An undecomino in the magnetic field B = 2

■ · · ·
■ ■ ■ ·
■ ■ ■ ·
■ ■ ■ ■

These unit squares have the origin at the picture's lower left corner. Bound the lowest eigenvalue λ₁ of the continuum (−i∇ − A)², with curl A = B and hard walls.

Bounds, including that on |A|, are rounded outwards (lower ones down, upper ones up). Percentages come from the printed bounds.

The flux is 2×11/2π = 3.50 quanta. Take A = B(−0.1x − 0.5y + 0.9, 0.5x + 0.1y − 0.9).

hull corner | A/B | squared
(0, 0) | (0.9, −0.9) | 1.62
(4, 0) | (0.5, 1.1) | 1.46
(4, 1) | (0, 1.2) | 1.44
(3, 3) | (−0.9, 0.9) | 1.62
(1, 4) | (−1.2, 0) | 1.44
(0, 4) | (−1.1, −0.5) | 1.46

So |A| ≤ 1.28B, and by the triangle inequality no √λₙ moves faster than 1.28 per unit of B. If the bound so carried for level n exceeds Ritz value n − 1, Lehmann–Goerisch restores tight lower bounds below n. Each step thus spends at least one level. At B = 0, where Lehmann–Goerisch starts the chain from Liu's bound on a higher level, 2.1500 ≤ λ₁ ≤ 2.1502. Each row carries one bound to the next field, checks it against the Ritz value below it, and encloses λ₁ there.

at the old B | new B | carried bound | Ritz | λ₁
λ₂₇ ≥ 40.17 | 0.06 | (√40.17 − 0.0768)² ≥ 39.20 | λ₂₆ ≤ 38.08 | 2.150 to 2.151
λ₂₅ ≥ 37.42 | 0.14 | (√37.42 − 0.1024)² ≥ 36.17 | λ₂₄ ≤ 35.63 | 2.152 to 2.153
λ₂₃ ≥ 34.48 | 0.26 | (√34.48 − 0.1536)² ≥ 32.69 | λ₂₂ ≤ 32.11 | 2.159 to 2.160
λ₂₂ ≥ 31.85 | 0.32 | (√31.85 − 0.0768)² ≥ 30.98 | λ₂₁ ≤ 30.59 | 2.165 to 2.166
λ₂₀ ≥ 29.95 | 0.4 | (√29.95 − 0.1024)² ≥ 28.83 | λ₁₉ ≤ 28.24 | 2.173 to 2.174
λ₁₈ ≥ 27.68 | 0.46 | (√27.68 − 0.0768)² ≥ 26.87 | λ₁₇ ≤ 26.65 | 2.180 to 2.182
λ₁₇ ≥ 26.42 | 0.58 | (√26.42 − 0.1536)² ≥ 24.86 | λ₁₆ ≤ 24.67 | 2.199 to 2.200
λ₁₆ ≥ 24.53 | 0.7 | (√24.53 − 0.1536)² ≥ 23.03 | λ₁₅ ≤ 22.74 | 2.221 to 2.222
λ₁₅ ≥ 22.64 | 0.8 | (√22.64 − 0.128)² ≥ 21.43 | λ₁₄ ≤ 21.19 | 2.243 to 2.244
λ₁₄ ≥ 21.12 | 0.92 | (√21.12 − 0.1536)² ≥ 19.73 | λ₁₃ ≤ 19.50 | 2.272 to 2.273
λ₁₂ ≥ 19.15 | 1.02 | (√19.15 − 0.128)² ≥ 18.04 | λ₁₁ ≤ 17.84 | 2.300 to 2.301
λ₁₁ ≥ 17.80 | 1.12 | (√17.80 − 0.128)² ≥ 16.73 | λ₁₀ ≤ 16.55 | 2.331 to 2.332
λ₁₀ ≥ 16.52 | 1.32 | (√16.52 − 0.256)² ≥ 14.50 | λ₉ ≤ 14.34 | 2.400 to 2.401
λ₉ ≥ 14.30 | 1.44 | (√14.30 − 0.1536)² ≥ 13.16 | λ₈ ≤ 13.06 | 2.447 to 2.448
λ₇ ≥ 12.87 | 1.7 | (√12.87 − 0.3328)² ≥ 10.59 | λ₆ ≤ 10.50 | 2.560 to 2.561
λ₆ ≥ 10.45 | 1.72 | (√10.45 − 0.0256)² ≥ 10.28 | λ₅ ≤ 10.06 | 2.570 to 2.571
λ₅ ≥ 10.01 | 2 | (√10.01 − 0.3584)² ≥ 7.870 | λ₄ ≤ 7.751 | 2.71233 to 2.71240

After 17 steps with 1091 quintic functions (5.1 s), 2.71233 ≤ λ₁ ≤ 2.71240, a width of 0.012% of the magnetic shift, which is about 2.71240 − 2.1500 = 0.5624. Also 4.274 ≤ λ₂ ≤ 4.275 and 6.535 ≤ λ₃ ≤ 6.538. The Landau bound λ₁ ≥ B reaches 74% of λ₁, and the diamagnetic bound, which is the field-free 2.1500, reaches 79%. Uncertified, the field-free state has the position covariance C ≈ [0.306, −0.017; −0.017, 0.306], so its shift B² det C/tr C ≈ 0.610 in the best linear gauge is 1.08 times the true one.